A sum of squares for two coupled anharmonic coordinates

(a) A particle in two dimensions has H = −∇² + V with V = x⁴/4 + x³y/4 + 9y⁴ (ħ²/2m = 1). E₀ is its lowest energy. Enclose E₀ between a sum of squares and a Gaussian.
(b) As in (a), with V = x⁴/4 + x³y/2 + 9y⁴.
(c) As in (a), with V = x⁴/4 + x³y + 9y⁴.

Bounds are rounded outwards (lower ones down, upper ones up). Gaps and percentages come from the rounded numbers as printed.

(a) For any real vector field W, H = ΣAᵢ†Aᵢ + U with Aᵢ = ∂ᵢ + Wᵢ and U = V + div W − |W|². So E₀ ≥ min U.

W = (2x/3, 2y/3) has div W = 4/3 and |W|² = 4x²/9 + 4y²/9, so
  U = x⁴/4 + x³y/4 + 9y⁴ − 4x²/9 − 4y²/9 + 4/3
    = (1/4)(x² + xy/2 − 2y² − 8/9)² + 8(xy/32 + y² − 7/48)² + (119/128)(xy + 10/63)² + y² + 2137/2268
and E₀ ≥ 2137/2268 > 0.94.

W = (x/2, 2y) has div W = 5/2 and |W|² = x²/4 + 4y², so
  U = x⁴/4 + x³y/4 + 9y⁴ − x²/4 − 4y² + 5/2
    = (1/4)(x² + xy/2 − y² − 1/2)² + (35/4)(xy/70 + y² − 17/70)² + (61/140)(xy + 13/61)² + 116/61
and E₀ ≥ 116/61 > 1.90.

Upper bound. Let ψ² be Gaussian with covariance C = [[α, κ], [κ, β]] and mean 0, so that its kinetic energy is tr C⁻¹/4. Here ⟨V⟩ = 3α²/4 + 3ακ/4 + 27β². With α = 1/2, β = 1/6 and κ = 0, E₀ ≤ (1/2 + 3/2) + (3/16 + 3/4) = 47/16 < 2.94.

So 1.90 ≤ E₀ ≤ 2.94, a gap of 36% of the zero-point energy. Numerically (uncertified) E₀ ≈ 2.871. On the same scale the lower bounds 0.94 and 1.90 miss it by 67% and 34%, and the upper by 2.4%.

(b) W = (x/2, y/2) has div W = 1 and |W|² = x²/4 + y²/4, so
  U = x⁴/4 + x³y/2 + 9y⁴ − x²/4 − y²/4 + 1
    = (1/4)(x² + xy − 2y² − 1/2)² + 8(xy/16 + y² − 7/64)² + (23/32)(xy + 1/4)² + y² + 51/64
and E₀ ≥ 51/64 > 0.79.

W = (x/2, 2y) has div W = 5/2 and |W|² = x²/4 + 4y², so
  U = x⁴/4 + x³y/2 + 9y⁴ − x²/4 − 4y² + 5/2
    = (1/4)(x² + xy − 2y² − 1/2)² + 8(xy/16 + y² − 9/32)² + (23/32)(xy + 17/46)² + 157/92
and E₀ ≥ 157/92 > 1.70.

W = (2x/3 + y/12, x/12 + 2y) has div W = 8/3 and |W|² = 65x²/144 + 4xy/9 + 577y²/144, so
  U = x⁴/4 + x³y/2 + 9y⁴ − 65x²/144 − 4xy/9 − 577y²/144 + 8/3
    = (1/4)(x² + xy − y² − 65/72)² + (35/4)(xy/35 + y² − 107/420)² + (17/70)(xy + 677/2448)² + 440977/235008
and E₀ ≥ 440977/235008 > 1.87.

Upper bound. Here ⟨V⟩ = 3α²/4 + 3ακ/2 + 27β². With α = 1/2, β = 1/6 and κ = 0, E₀ ≤ (1/2 + 3/2) + (3/16 + 3/4) = 47/16 < 2.94.

So 1.87 ≤ E₀ ≤ 2.94, a gap of 37% of the zero-point energy. Numerically (uncertified) E₀ ≈ 2.863. On the same scale the lower bounds 0.79, 1.70 and 1.87 miss it by 72%, 41% and 35%, and the upper by 2.7%.

(c) W = (x/3, y/3) has div W = 2/3 and |W|² = x²/9 + y²/9, so
  U = x⁴/4 + x³y + 9y⁴ − x²/9 − y²/9 + 2/3
    = (1/4)(x² + 2xy − 4y² − 2/9)² + 5(2xy/5 + y² − 1/18)² + (1/5)(xy + 10/9)² + 127/324
and E₀ ≥ 127/324 > 0.39.

W = (0, y) has div W = 1 and |W|² = y², so
  U = x⁴/4 + x³y + 9y⁴ − y² + 1
    = (1/4)(x² + 2xy − 4y²)² + 5(2xy/5 + y² − 1/10)² + (1/5)(xy + 1)² + 3/4
and E₀ ≥ 3/4 = 0.75.

W = (x/5 + y/5, x/5 + 2y) has div W = 11/5 and |W|² = 2x²/25 + 22xy/25 + 101y²/25, so
  U = x⁴/4 + x³y + 9y⁴ − 2x²/25 − 22xy/25 − 101y²/25 + 11/5
    = (1/4)(x² + 2xy − 12y²/5 − 4/25)² + (189/25)(10xy/63 + y² − 277/945)² + (1/105)(xy − 13/15)² + y²/5 + 1729/1125
and E₀ ≥ 1729/1125 > 1.53.

Upper bound. Here ⟨V⟩ = 3α²/4 + 3ακ + 27β². With α = 1/2, β = 1/6 and κ = 0, E₀ ≤ (1/2 + 3/2) + (3/16 + 3/4) = 47/16 < 2.94.

So 1.53 ≤ E₀ ≤ 2.94, a gap of 50% of the zero-point energy. Numerically (uncertified) E₀ ≈ 2.822. On the same scale the lower bounds 0.39, 0.75 and 1.53 miss it by 86%, 73% and 46%, and the upper by 4.2%.